Foreseeing from small pieces where a 2-RDM bound needs help: one C–C σ bond and two C–H σ bonds of morpholine with its C5–H14 bond stretched to 2.05 Å

Morpholine (C₄H₉NO, SMILES C1COCCN1, with its heavy atoms numbered from the left), with its C5–H14 bond stretched from 1.09 to 2.05 Å. Bond lengths in Å: C4–C5 1.53; C5–H13 1.09. We keep 6 electrons in 6 localized RHF/6-31G* orbitals, and freeze the other 42. Filled in the mean field: 1 = σ(C4–C5), 2 = σ(C5–H13), 3 = σ(C5–H14). Empty: 4 = σ*(C5–H14), 5 = σ*(C4–C5), 6 = σ*(C5–H13).

H = Σ h_pq E_pq + ½ Σ (pq|rs)(E_pq E_rs − δ_qr E_ps), where E_pq = a_p†a_q + b_p†b_q, and a and b annihilate up and down electrons. Our bounds are for this finite model, defined by these rounded integrals, with h_pq = h_qp, (pq|rs) = (qp|rs) = (rs|pq) and all others zero. Repulsion integrals under 15 were replaced by their mean field. All energies are in millihartree.
h11 = −2925, h22 = −2875, h33 = −2110, h44 = −2093, h55 = −1942, h66 = −1946, h12 = −161, h13 = −54, h14 = 1, h15 = 293, h16 = −62, h23 = −58, h24 = −43, h25 = 64, h26 = −299, h34 = −434, h35 = 49, h36 = −50, h45 = −9, h46 = 14, h56 = 9
(11|11) = 718, (11|22) = 407, (11|33) = 321, (11|44) = 383, (11|55) = 633, (11|66) = 411, (22|22) = 710, (22|33) = 319, (22|44) = 388, (22|55) = 406, (22|66) = 644, (33|33) = 460, (33|44) = 457, (33|55) = 312, (33|66) = 315, (44|44) = 503, (44|55) = 376, (44|66) = 384, (55|55) = 612, (55|66) = 408, (66|66) = 638
(13|13) = 16, (14|14) = 22, (15|15) = 151, (16|16) = 19, (24|24) = 25, (25|25) = 19, (26|26) = 157, (34|34) = 159, (45|45) = 22, (46|46) = 21, (56|56) = 20
(11|12) = 16, (11|14) = −15, (11|25) = −32, (11|26) = 93, (11|34) = 122, (11|35) = −33, (11|46) = −27, (22|12) = 19, (22|14) = −15, (22|15) = −91, (22|16) = 31, (22|34) = 124, (22|36) = 25, (22|45) = 32, (33|13) = 21, (33|14) = 22, (33|15) = −56, (33|23) = 19, (33|24) = 21, (33|26) = 57, (33|34) = −22, (44|13) = 17, (44|14) = 15, (44|15) = −86, (44|23) = 16, (44|24) = 17, (44|26) = 88, (44|34) = 26, (55|25) = −24, (55|26) = 95, (55|34) = 118, (55|35) = −28, (55|46) = −20, (66|15) = −96, (66|16) = 22, (66|34) = 123, (66|36) = 21, (66|45) = 25
(13|14) = 18, (13|15) = −18, (14|45) = −19, (15|26) = −41, (15|34) = −43, (16|56) = −17, (23|24) = 18, (24|46) = 19, (25|56) = 16, (26|34) = 44

We want to raise a lower bound on the energy E of the lowest singlet. In a large molecule, trying every condition would be too slow. Can small pieces of it, as in the method of increments, tell us which to add? The variational 2-RDM (two-electron reduced density matrix) lower bound, or bootstrap, is a semidefinite program. Its unknowns are the one- and two-body moments (expectation values), and it minimizes ⟨H⟩ under conditions that the true state meets. The moments that it finds, the minimizer, need not be those of any state. They can be taken real, and averaged over spin rotations. We start with the sum rules ⟨N⟩ = 6, ⟨E_pq N⟩ = 6⟨E_pq⟩ and ⟨S²⟩ = 0, and with ⟨O†O⟩ ≥ 0 for every O that removes two electrons (the P condition), adds two (Q) or moves one (G). At each step we try several further conditions, and keep the cheapest that gains at least three quarters as much as the best.

For orbital 1, say, α1 = a1†a1, β1 = b1†b1, α1′ = 1 − α1, n1 = E11, m1 = 2 − n1, and d1 projects on double occupation. A configuration lists the number of electrons in each orbital. The upper bound comes from a truncated configuration-interaction (CI) trial state, here multireference CISD (up to two electrons moved from 222000 or 220200), at −9854.551. Its main configurations, with their weights rounded down, are 222000 91.2%, 220200 6.7%, 202002 0.67%, 022020 0.57%, 221100 0.15%, 211101 0.12%. We build several such states with the help of full CI, which is affordable here, and pick one with a small error. Full CI also guides the search, by showing how much is left to gain. Numbers are computed in floating point unless they are called proved. Proved bounds are rounded outwards. Unproved energies and gains can be off by 1 in their last digit, as we round them so that they add up. Working uses the printed numbers, an expectation value given without working uses the unrounded moments, and a 0 may be a small number rounded.

We group each empty orbital with the filled one with which it has the largest exchange integral (pq|pq), which gives {1,5}, {2,6} and {3,4}. A piece is a few of these groups, with the other orbitals frozen at their mean-field occupations. P, Q and G are exact for two electrons or two holes, so the error starts with pairs of groups. We compare them with the lowest singlet of each such piece that has two to four empty orbitals.
piece | filled orbitals | largest integral that excites both | gap
{1,2,5,6} | σ(C4–C5) and σ(C5–H13) | (15|26) = −41 | 0.619
{1,3,4,5} | σ(C4–C5) and σ(C5–H14) | (15|34) = −43 | 0.845
{2,3,4,6} | σ(C5–H13) and σ(C5–H14) | (26|34) = 44 | 0.937
If these errors simply added, the whole bound's would be 2.401.

Step 1. P, Q and G give −9858.060, which leaves a gap of 3.509. We show a few of the moments, rounded, in units of 10⁻⁴. We mostly pick ones that differ a lot from the trial state's, or that a test below depends on.
moment | meaning | trial state | minimizer
m1m3 | holes in σ(C4–C5) times holes in σ(C5–H14) | 37 | 206
m2n6 | holes in σ(C5–H13) times electrons in σ*(C5–H13) | 318 | 384
m3n5 | holes in σ(C5–H14) times electrons in σ*(C4–C5) | 44 | 222
n5n6 | electrons in σ*(C4–C5) times electrons in σ*(C5–H13) | 9 | 87
E21² | a pair from σ(C4–C5) to σ(C5–H13) | 28 | 80
E51² | a pair from σ(C4–C5) to σ*(C4–C5) | −1570 | −1668
E62² | a pair from σ(C5–H13) to σ*(C5–H13) | −1692 | −1780
Against the trial state, the minimizer changes the terms of H that move no electrons by +5.90. Among the others, it saves most on moving a pair from σ(C4–C5) to σ*(C4–C5) (−1.48), then a pair from σ(C5–H13) to σ*(C5–H13) (−1.38), then two electrons from σ(C5–H13) and σ(C5–H14) to σ*(C5–H14) and σ*(C5–H13) (−1.31).
With K = n4 + n5 + n6 electrons excited, ⟨K(K − 1)⟩/⟨K⟩ would be 1 for double excitations alone. It is 1.05 in the trial state and 1.42 in the minimizer, whose excitations come in larger bunches.

To find the numbered tests, we scan thousands of simple inequalities at the minimizer, and pick a few that it breaks, favouring short ones with a large estimated gain.

Erdahl's T2 condition is ⟨O†O + OO†⟩ ≥ 0 for any sum O of products of a creator followed by two annihilators. The three-body terms cancel.
(1) This tests the amplitude for moving a pair from σ*(C4–C5) to σ*(C5–H13) with the T2 operators u = a5†a2a6 and v = b6†a2b5, writing (u,v) for ⟨u†v + vu†⟩.
(u,u) = ⟨α2α5′α6 + α2′α5α6′⟩ = ⟨α6 + α2′α5 − α2′α6 − α5α6⟩ = 103 + 19 − 101 − 21 = 0
(v,v) = ⟨α2β5β6′ + α2′β5′β6⟩ = ⟨β5 − α2′β5 + α2′β6 − β5β6⟩ = 93 − 20 + 91 − 21 = 143
(u,v) = ⟨a6†b6†b5a5⟩ = 36
For O = 4u − v, (O,O) = 16(0) + 143 − 8(36) = −145, which is impossible. The trial state gives 92.

T1 is like T2, but for products of three annihilators.
(2) This tests the amplitude for moving a pair from σ(C4–C5) to σ(C5–H13) with the T1 operators u = a2b2a6, v = a1b1a6 and w = a3b3a6.
(u,u) = ⟨α2β2α6 + α2′β2′α6′⟩ = ⟨α6 + α2′β2′ − α2′α6 − β2′α6⟩ = 103 + 96 − 101 − 91 = 7
(v,v) = ⟨α1β1α6 + α1′β1′α6′⟩ = ⟨α6 + α1′β1′ − α1′α6 − β1′α6⟩ = 103 + 80 − 20 − 21 = 142
(w,w) = ⟨α3β3α6 + α3′β3′α6′⟩ = ⟨α6 + α3′β3′ − α3′α6 − β3′α6⟩ = 103 + 706 − 39 − 36 = 734
(u,v) = ⟨a2†b2†b1a1⟩ = 40
(u,w) = ⟨a3†b3†b2a2⟩ = 73
(v,w) = ⟨a3†b3†b1a1⟩ = 41
For O = 14u − 3v − w, (O,O) = 196(7) + 9(142) + 734 − 84(40) − 28(73) + 6(41) = −1774, which is impossible. The trial state gives 917.

Braces limit O to some orbitals. Doublet or quartet limits O to that spin. We can ask that a few orbitals have a positive reduced density matrix, with only the electron numbers and spins that the other orbitals can complete. Its higher moments are new unknowns, shared with any other condition on those orbitals.
A condition's cost is its number of Lagrange multipliers: one for an equation or inequality, and r(r + 1)/2 for each spin block with r rows, which makes 2034 for P, Q and G. Its gain is the rise in the bound when we add it and solve again. Its gain in its piece is defined in the same way, for the piece made of its own orbitals, with the conditions kept so far that lie there.
condition | cost | gain in its piece | gain
T1 on {2,3,4,6} | 220 | 0.867 | 0.689
quartet T2 on {1,2,5,6} | 300 | 0.593 | 0.475
quartet T2 on {1,3,4,5} | 300 | 0.784 | 0.667
quartet T2 on {2,3,4,6} | 300 | 0.867 | 0.673
density matrix of {1,2,5,6} | 860 | 0.619 | 0.951
density matrix of {1,3,4,5} | 860 | 0.845 | 0.891
We keep the density matrix of {1,2,5,6}, and the gap falls to 2.558.

Step 2.
moment | meaning | trial state | minimizer
d4 | σ*(C5–H14) doubly occupied | 692 | 715
m1m3 | holes in σ(C4–C5) times holes in σ(C5–H14) | 37 | 168
m2n4 | holes in σ(C5–H13) times electrons in σ*(C5–H14) | 51 | 136
n4n5 | electrons in σ*(C5–H14) times electrons in σ*(C4–C5) | 40 | 172
E62E43 | electrons from σ(C5–H13) to σ*(C5–H13) and from σ(C5–H14) to σ*(C5–H14) | −701 | −840
⟨K(K − 1)⟩/⟨K⟩ is 1.29, against 1.05 in the trial state.

The negative eigenvalues of the whole T1 matrix, over spin orbitals, add up to −830 in those units, with most weight on products of the orbitals 145 (9%), 236 (8%), 246 (8%) and 234 (7%). Those of T2 add up to −3778, led by 4†34 (4%), 4†26 (4%), 3†26 (4%) and 3†34 (4%).

(3) This tests the amplitude for moving an electron from σ(C5–H14) to σ*(C5–H14) with the T2 operators u = b4†a3a4, v = b1†a1a4 and w = b2†a2a4.
(u,u) = ⟨α3α4β4′ + α3′α4′β4⟩ = ⟨α4 − α3′α4 + α3′β4 − α4β4⟩ = 733 − 729 + 713 − 715 = 2
(v,v) = ⟨α1β1′α4 + α1′β1α4′⟩ = ⟨α1′ − α1′β1′ − α1′α4 + β1′α4⟩ = 88 − 74 − 43 + 43 = 14
(w,w) = ⟨α2β2′α4 + α2′β2α4′⟩ = ⟨α2′ − α2′β2′ − α2′α4 + β2′α4⟩ = 103 − 90 − 33 + 35 = 15
(u,v) = ⟨−a1†b4†b1a3⟩ = 11
(u,w) = ⟨−a2†b4†b2a3⟩ = 11
(v,w) = ⟨−a1†b2†b1a2⟩ = −1
For O = 2u − v − w, (O,O) = 4(2) + 14 + 15 − 4(11) − 4(11) + 2(−1) = −53, which is impossible. The trial state gives 35.

(4) This tests the amplitude for moving an electron from σ(C5–H14) to σ*(C5–H14) with the T1 operators u = a2b3a6, v = b2a3a4 and w = b2a4a6.
(u,u) = ⟨α2β3α6 + α2′β3′α6′⟩ = ⟨α6 + α2′β3′ − α2′α6 − β3′α6⟩ = 99 + 32 − 97 − 30 = 4
(v,v) = ⟨β2α3α4 + β2′α3′α4′⟩ = ⟨α4 + β2′α3′ − β2′α4 − α3′α4⟩ = 733 + 32 − 35 − 729 = 1
(w,w) = ⟨β2α4α6 + β2′α4′α6′⟩ = ⟨β2′ − β2′α4 − β2′α6 + α4α6⟩ = 103 − 35 − 86 + 29 = 11
(u,v) = 0
(u,w) = ⟨−a4†b2†b3a2⟩ = 11
(v,w) = ⟨a6†a3β2′ − a6†a3α4⟩ = 11 − 1 = 10
For O = u + v − w, (O,O) = 4 + 1 + 11 + 2(0) − 2(11) − 2(10) = −26, which is impossible. The trial state gives 16.4.

T2′ extends T2 by letting each of its two squares add its own single annihilators, on any of the same orbitals, to O.
condition | cost | gain in its piece | gain
T1 on {2,3,4,6} | 220 | 0.867 | 0.509
quartet T2 on {1,3,4,5} | 300 | 0.784 | 0.532
quartet T2 on {2,3,4,6} | 300 | 0.867 | 0.519
density matrix of {1,3,4,5} | 860 | 0.845 | 0.703
T2′ on {1,2,5,6} | 2928 | 0.000 | 0.000
We keep quartet T2 on {1,3,4,5}, and the gap falls to 2.026.

Step 3.
moment | meaning | trial state | minimizer
m2m3 | holes in σ(C5–H13) times holes in σ(C5–H14) | 41 | 142
m2n4 | holes in σ(C5–H13) times electrons in σ*(C5–H14) | 51 | 156
E62² | a pair from σ(C5–H13) to σ*(C5–H13) | −1692 | −1752
E42E23 | electrons from σ(C5–H13) to σ*(C5–H14) and from σ(C5–H14) to σ(C5–H13) | −1 | −40
E62E43 | electrons from σ(C5–H13) to σ*(C5–H13) and from σ(C5–H14) to σ*(C5–H14) | −701 | −870

(5) This tests the amplitude for moving an electron from σ(C5–H14) to σ*(C5–H14) with the T1 operators u = a2b4a6, v = b2a3a6 and w = a2b2a4.
(u,u) = ⟨α2β4α6 + α2′β4′α6′⟩ = ⟨α2′ − α2′β4 − α2′α6 + β4α6⟩ = 103 − 39 − 97 + 36 = 3
(v,v) = ⟨β2α3α6 + β2′α3′α6′⟩ = ⟨α6 + β2′α3′ − β2′α6 − α3′α6⟩ = 100 + 36 − 86 − 34 = 16
(w,w) = ⟨α2β2α4 + α2′β2′α4′⟩ = ⟨α4 + α2′β2′ − α2′α4 − β2′α4⟩ = 732 + 89 − 39 − 39 = 743
(u,v) = ⟨−a2†b4†b2a3⟩ = 13
(u,w) = ⟨a6†b4†b2a4⟩ = −7
(v,w) = ⟨−a3†a6†a4a2⟩ = 80
For O = 11u − 9v + w, (O,O) = 121(3) + 81(16) + 743 − 198(13) + 22(−7) − 18(80) = −1766, which is impossible. The trial state gives 894.

condition | cost | gain in its piece | gain
T1 on {1,2,5,6} | 220 | 0.000 | 0.000
quartet T2 on {2,3,4,6} | 300 | 0.867 | 0.588
density matrix of {1,3,4,5} | 860 | 0.061 | 0.171
density matrix of {2,3,4,6} | 860 | 0.937 | 0.731
T2′ on {1,3,4,5} | 2928 | 0.061 | 0.046
We keep quartet T2 on {2,3,4,6}, and the gap falls to 1.438.

Step 4. The unit is now 10⁻⁵.
moment | meaning | trial state | minimizer
m2 | holes in σ(C5–H13) | 1786 | 1950
n5 | electrons in σ*(C4–C5) | 1560 | 1710
m3n4 | holes in σ(C5–H14) times electrons in σ*(C5–H14) | 28043 | 28571
E62² | a pair from σ(C5–H13) to σ*(C5–H13) | −16921 | −17488
E23E31 | electrons from σ(C5–H14) to σ(C5–H13) and from σ(C4–C5) to σ(C5–H14) | 32 | −88
Against the trial state, the minimizer changes the terms of H that move no electrons by +3.45. Among the others, it saves most on moving a pair from σ(C5–H13) to σ*(C5–H13) (−0.89), then two electrons from σ(C5–H13) and σ(C5–H14) to σ*(C5–H14) and σ*(C5–H13) (−0.85), then a pair from σ(C4–C5) to σ*(C4–C5) (−0.81).

The negative eigenvalues of T1 add up to −1347, led by 234 (11%), 134 (9%), 345 (9%) and 346 (9%). Those of T2 add up to −6095, led by 4†34 (7%), 3†34 (6%), 2†34 (4%) and 6†34 (4%).

(6) This tests the amplitude for moving an electron from σ(C4–C5) to σ(C5–H13) with the T1 operators u = a2a3a4, v = a1a3a4 and w = a1a2a4.
(u,u) = ⟨α2α3α4 + α2′α3′α4′⟩ = ⟨α4 + α2′α3′ − α2′α4 − α3′α4⟩ = 7290 + 89 − 124 − 7237 = 18
(v,v) = ⟨α1α3α4 + α1′α3′α4′⟩ = ⟨α4 + α1′α3′ − α1′α4 − α3′α4⟩ = 7290 + 118 − 139 − 7237 = 32
(w,w) = ⟨α1α2α4 + α1′α2′α4′⟩ = ⟨α4 + α1′α2′ − α1′α4 − α2′α4⟩ = 7290 + 38 − 139 − 124 = 7065
(u,v) = ⟨−a2†a1α3′ + a2†a1α4⟩ = −(−14) + 5 = 19
(u,w) = ⟨a3†a1α2′ − a3†a1α4⟩ = 0 − 254 = −254
(v,w) = ⟨−a3†a2α1′ + a3†a2α4⟩ = −(−7) + 266 = 273
For O = 19u − 15v + w, (O,O) = 361(18) + 225(32) + 7065 − 570(19) + 38(−254) − 30(273) = −7909, which is impossible. The trial state gives 6433.

condition | cost | gain in its piece | gain
T1 on {1,2,5,6} | 220 | 0.000 | 0.000
T1 on {1,3,4,5} | 220 | 0.000 | 0.001
T1 on {2,3,4,6} | 220 | 0.000 | 0.012
density matrix of {1,3,4,5} | 860 | 0.061 | 0.129
density matrix of {2,3,4,6} | 860 | 0.070 | 0.143
T2′ on {1,2,5,6} | 2928 | 0.000 | 0.000
We keep the density matrix of {2,3,4,6}, and the gap falls to 1.295.

Step 5.
moment | meaning | trial state | minimizer
m2 | holes in σ(C5–H13) | 1786 | 1935
n6 | electrons in σ*(C5–H13) | 1751 | 1895
m1n5 | holes in σ(C4–C5) times electrons in σ*(C4–C5) | 2765 | 2979
m2n5 | holes in σ(C5–H13) times electrons in σ*(C4–C5) | 138 | 203
E62² | a pair from σ(C5–H13) to σ*(C5–H13) | −16921 | −17468

(7) This tests the amplitude for moving an electron from σ*(C5–H14) to σ*(C4–C5) with the T1 operators u = a1a2a5, v = a2a4a5 and w = a1a2a4.
(u,u) = ⟨α1α2α5 + α1′α2′α5′⟩ = ⟨α5 + α1′α2′ − α1′α5 − α2′α5⟩ = 843 + 37 − 806 − 51 = 23
(v,v) = ⟨α2α4α5 + α2′α4′α5′⟩ = ⟨α2′ − α2′α4 − α2′α5 + α4α5⟩ = 968 − 123 − 51 + 127 = 921
(w,w) = ⟨α1α2α4 + α1′α2′α4′⟩ = ⟨α4 + α1′α2′ − α1′α4 − α2′α4⟩ = 7267 + 37 − 145 − 123 = 7036
(u,v) = ⟨a4†a1α2′ − a4†a1α5⟩ = −88 − 17 = −105
(u,w) = ⟨a5†a4 − a5†a4α1′ − a5†a4α2′⟩ = −421 − (−24) − 1 = −398
(v,w) = ⟨−a5†a1α2′ + a5†a1α4⟩ = −(−14) + 235 = 249
For O = 20u + 2v + w, (O,O) = 400(23) + 4(921) + 7036 + 80(−105) + 40(−398) + 4(249) = −3404, which is impossible. The trial state gives 3787.

condition | cost | gain in its piece | gain
T1 on {1,2,5,6} | 220 | 0.000 | 0.000
T1 on {1,3,4,5} | 220 | 0.000 | 0.001
T1 on {2,3,4,6} | 220 | 0.000 | 0.000
density matrix of {1,3,4,5} | 860 | 0.061 | 0.139
We keep the density matrix of {1,3,4,5}, and the gap falls to 1.156.

In one more step we solve with 3 conditions, but find none that narrows the gap, so we stop.

At three of the five steps, a condition with the largest gain in its piece also gained most in the whole. These five additions cost 3180. Leaving out each addition in turn would lose 0.778, 0.000, 0.000, 0.153 and 0.139. So quartet T2 on {1,3,4,5}, for one, could now be dropped. For comparison, P, Q and G would leave 1.126 with all of T1 at a cost of 2695, or 0.501 with all of T2′ at a cost of 30201.

For the conditions that we kept, the Lagrange multipliers write H as a constant plus terms with nonnegative expectation values (a sum-of-squares certificate, too long to print). Rounding them and the trial state, checking in exact arithmetic and rounding the result outwards proves −9855.708 ≤ E ≤ −9854.551.
Evaluating the certificate in the trial state shows where the remaining gap is, rounded so as to add up: 0.030 in P, 0.102 in Q, 0.683 in G, 0.095 in the density matrix of {1,2,5,6}, 0.127 in the density matrix of {2,3,4,6} and 0.119 in the density matrix of {1,3,4,5}. The other conditions have under 0.001 each. Full CI gives −9854.979, so 0.428 of the gap is the trial state's own error.